Density-matrix bounds for the aminomethyl anion (H₂CNH₂⁻) as it twists about C–N, (4e, 4o)

The model geometry is C1, with these bond lengths in Å: C–N 1.49; C–H1 1.13; C–H2 1.12; N–H3 1.04; N–H4 1.02. Angles: H1–C–N 110°, H2–C–N 106°, H3–N–C 116°, H4–N–C 109°. Dihedrals: H1–C–N–H3 29°, H2–C–N–H3 −82°, H4–N–C–H1 −88°. From there the two halves turn rigidly about C–N, until the dihedral H1–C–N–H3 is θ = 0°, 30°, 60°, 90°, 120°, 150° and 180°. At each point H is the Coulomb Hamiltonian of 4 electrons in the 4 natural orbitals of a singlet CASSCF/cc-pVDZ solution, with 7 inner orbitals kept full. This finite model is defined by its integrals in double precision, and its lower bounds say nothing about the continuum.

Orbitals at 30° (main atomic weights):
1: σ(C–N); N 2p 45%, C 2p 31%
2: σ(C–H2); C 2p 44%, H2 1s 44%
3: σ*(C–N, C–H2); H2 1s 35%, C 2p 25%, C 2s 25%
4: σ*(C–N, C–H2); C 2p 53%, N 2p 19%

E(θ) is H's lowest singlet eigenvalue, in millihartree (mEh) from −94.504 hartree. The correlation energy will mean its depth below the restricted Hartree–Fock solution of H that is reached from Φ, the closed-shell determinant of these orbitals with most weight in that state. How do the lower bounds hold up along this path, and do MP2 or coupled cluster fall below them?

Energy bounds are rounded outwards (lower ones down, upper ones up), and MP2, CCSD and CCSD(T) energies towards E. The bounds' gaps, and the percentages that follow, come from the printed numbers, and are rounded up where marked ≤.

⟨H⟩ is linear in the one- and two-electron density matrices (the moments), so its minimum under conditions that every state obeys is a lower bound, here certified in interval arithmetic. The minimizing moments are called the optimum. With annihilators a, occupations n = a†a and their total N, ⟨B†B⟩ ≥ 0 for any linear combination B of monomials aa (D), a†a† (Q) or a†a (G). For aaa (T1) or a†aa (T2), the three-electron terms cancel in ⟨B†B + BB†⟩ ≥ 0. The moments are spin-invariant, and obey the sum rules ⟨X(N − 4)⟩ = ⟨XS_z⟩ = 0 for X = 1 or a†a.

Full CI gives the trial state Ψ, which is numerically exact, so the gaps below are the lower bounds' own slack.
θ | natural occupations | weight of Φ | correlation energy | E ≤
0° | 1.98 1.98 0.02 0.02 | 0.98 | 35.5 | −32.177
30° | 1.98 1.98 0.02 0.02 | 0.98 | 35.4 | −35.883
60° | 1.98 1.98 0.02 0.02 | 0.98 | 35.4 | −32.717
90° | 1.98 1.98 0.02 0.02 | 0.98 | 35.4 | −24.070
120° | 1.98 1.98 0.02 0.02 | 0.98 | 35.4 | −19.429
150° | 1.98 1.98 0.02 0.02 | 0.98 | 35.4 | −24.303
180° | 1.98 1.98 0.02 0.02 | 0.98 | 35.4 | −30.710

Lower bounds, with each gap as a share of the correlation energy:
θ | DQ | DQG | DQG+T1 | DQG+T1+T2
0° | −65.5 (94%) | −32.966 (2.2%) | −32.231 (0.15%) | −32.179 (≤ 0.0057%)
30° | −69.2 (94%) | −36.667 (2.2%) | −35.936 (0.15%) | −35.884 (≤ 0.0029%)
60° | −66.1 (94%) | −33.492 (2.2%) | −32.770 (0.15%) | −32.718 (≤ 0.0029%)
90° | −57.5 (94%) | −24.828 (2.1%) | −24.122 (0.15%) | −24.071 (≤ 0.0029%)
120° | −53.1 (95%) | −20.164 (2.1%) | −19.482 (0.15%) | −19.430 (≤ 0.0029%)
150° | −58.2 (96%) | −25.014 (2.0%) | −24.356 (0.15%) | −24.304 (≤ 0.0029%)
180° | −64.5 (95%) | −31.410 (2.0%) | −30.763 (0.15%) | −30.711 (≤ 0.0029%)
mean seconds | 0.02 | 0.05 | 0.06 | 0.2

Next is the DQG optimum, uncertified. An eigenvalue is the least value of a condition's mean square over B with coefficients of norm 1 (– if above −10⁻⁵).
θ | DQG gap | largest difference from Ψ's occupations | T1 eigenvalue | T2 eigenvalue | gap closed by T1
0° | 0.789 | 0.0013 | −0.0011 | −0.0019 | 93%
30° | 0.784 | 0.0014 | −0.0011 | −0.0019 | 93%
60° | 0.775 | 0.0014 | −0.0011 | −0.0018 | 93%
90° | 0.758 | 0.0013 | −0.0010 | −0.0017 | 93%
120° | 0.735 | 0.0013 | −0.00097 | −0.0017 | 93%
150° | 0.711 | 0.0012 | −0.00094 | −0.0016 | 93%
180° | 0.700 | 0.0012 | −0.00092 | −0.0016 | 92%

At 0°, where the DQG gap is largest in mEh, Ψ has the leading weights |2200⟩ 0.980, |2020⟩ 0.0051, |0202⟩ 0.0031 (digits are occupations of that point's natural orbitals, in order). The DQG optimum violates T1, for example on orbitals 1 [σ(C–N)], 2 [σ(C–H2)], 3 [σ*(C–H2)] and 4 [σ*(C–N)]. Take B₁ = a₃↑a₂↓a₂↑ and B₂ = a₄↑a₂↓a₁↑ (braces are anticommutators).
rounded mean of | Ψ | DQG
{B₁†, B₁} = n₂↑n₂↓n₃↑ + (1−n₂↑)(1−n₂↓)(1−n₃↑) = 1 − n₂↑ − n₂↓ − n₃↑ + n₂↑n₂↓ + n₂↑n₃↑ + n₂↓n₃↑ | 0.0053 | 0.0059
{B₂†, B₂} = n₁↑n₂↓n₄↑ + (1−n₁↑)(1−n₂↓)(1−n₄↑) | 0.0020 | 0.0014
{B₁†, B₂} = [n₂↓ + (1−n₂↓)]a†₂↑a†₃↑a₄↑a₁↑ = a†₂↑a†₃↑a₄↑a₁↑ | −0.0033 | −0.0034
For B = B₁ + 2B₂, the last column gives ⟨B†B + BB†⟩ = 0.0059 + 4×0.0014 − 4×0.0034 = −0.0021, against 0.0001 in Ψ. Alone, this 2×2 block gives E ≥ −32.613, closing 45% of the gap.

At 30°, Ψ has the leading weights |2200⟩ 0.980, |2020⟩ 0.0045, |0202⟩ 0.0026. The DQG optimum violates T1, for example on orbitals 1 [σ(C–N)], 2 [σ(C–H2)] and 3, 4 [σ*(C–N, C–H2)]. Take B₁ = a₃↑a₂↓a₂↑ and B₂ = a₄↑a₂↓a₁↑.
rounded mean of | Ψ | DQG
{B₁†, B₁} = n₂↑n₂↓n₃↑ + (1−n₂↑)(1−n₂↓)(1−n₃↑) = 1 − n₂↑ − n₂↓ − n₃↑ + n₂↑n₂↓ + n₂↑n₃↑ + n₂↓n₃↑ | 0.0057 | 0.0065
{B₂†, B₂} = n₁↑n₂↓n₄↑ + (1−n₁↑)(1−n₂↓)(1−n₄↑) | 0.0027 | 0.0019
{B₁†, B₂} = [n₂↓ + (1−n₂↓)]a†₂↑a†₃↑a₄↑a₁↑ = a†₂↑a†₃↑a₄↑a₁↑ | 0.0039 | 0.0041
In the last column the cross term's size exceeds the Cauchy–Schwarz limit √(0.0065×0.0019) = 0.0035. For B = B₁ − 2B₂, ⟨B†B + BB†⟩ = 0.0065 + 4×0.0019 − 4×0.0041 = −0.0023, against 0.0009 in Ψ. Alone, this 2×2 block gives E ≥ −36.280, closing 49% of the gap.

At 120°, Ψ has the leading weights |2200⟩ 0.980, |2020⟩ 0.0046, |1111⟩ 0.0026. The DQG optimum violates T1, for example on orbitals 1 [σ(C–N)], 2 [σ(C–H2)], 3 [σ*(C–H2)] and 4 [σ*(C–N)]. Take B₁ = a₃↑a₂↓a₂↑ and B₂ = a₄↑a₂↓a₁↑.
rounded mean of | Ψ | DQG
{B₁†, B₁} = n₂↑n₂↓n₃↑ + (1−n₂↑)(1−n₂↓)(1−n₃↑) = 1 − n₂↑ − n₂↓ − n₃↑ + n₂↑n₂↓ + n₂↑n₃↑ + n₂↓n₃↑ | 0.00537 | 0.00627
{B₂†, B₂} = n₁↑n₂↓n₄↑ + (1−n₁↑)(1−n₂↓)(1−n₄↑) | 0.00318 | 0.00235
{B₁†, B₂} = [n₂↓ + (1−n₂↓)]a†₂↑a†₃↑a₄↑a₁↑ = a†₂↑a†₃↑a₄↑a₁↑ | 0.00409 | 0.00426
In the last column the cross term's size exceeds the Cauchy–Schwarz limit √(0.00627×0.00235) = 0.00384. For B = B₁ − 2B₂, ⟨B†B + BB†⟩ = 0.00627 + 4×0.00235 − 4×0.00426 = −0.00137, against 0.00173 in Ψ. Alone, this 2×2 block gives E ≥ −19.887, closing 38% of the gap.

MP2, CCSD (iterated from the CISD amplitudes) and CCSD(T) are floating-point values for the same H, on the restricted Hartree–Fock solution that Φ relaxes to.
θ | HOMO–LUMO gap (hartree) | MP2 | CCSD | CCSD(T)
0° | 1.19 | −20.9 | −32.133 | −32.168
30° | 1.19 | −24.7 | −35.837 | −35.873
60° | 1.19 | −21.5 | −32.670 | −32.707
90° | 1.19 | −12.9 | −24.020 | −24.058
120° | 1.17 | −8.3 | −19.377 | −19.417
150° | 1.17 | −13.1 | −24.250 | −24.291
180° | 1.17 | −19.6 | −30.656 | −30.698
All the values shown lie above the upper bounds, and so above E.

One point's lower bound and another's upper bound enclose E(120°) − E(30°), which the trial energies put at 16.454.
conditions | at least | at most | width over that
DQG | −20.164 − (−35.883) = 15.719 | −19.429 − (−36.667) = 17.238 | 9.2%
DQG+T1 | −19.482 − (−35.883) = 16.401 | −19.429 − (−35.936) = 16.507 | 0.64%
DQG+T1+T2 | −19.430 − (−35.883) = 16.453 | −19.429 − (−35.884) = 16.455 | 0.012%
DQG proves that 30° is the lowest of these points in this orbital space, whereas DQ cannot rule out 0°, 60°, 90°, 120°, 150° or 180°.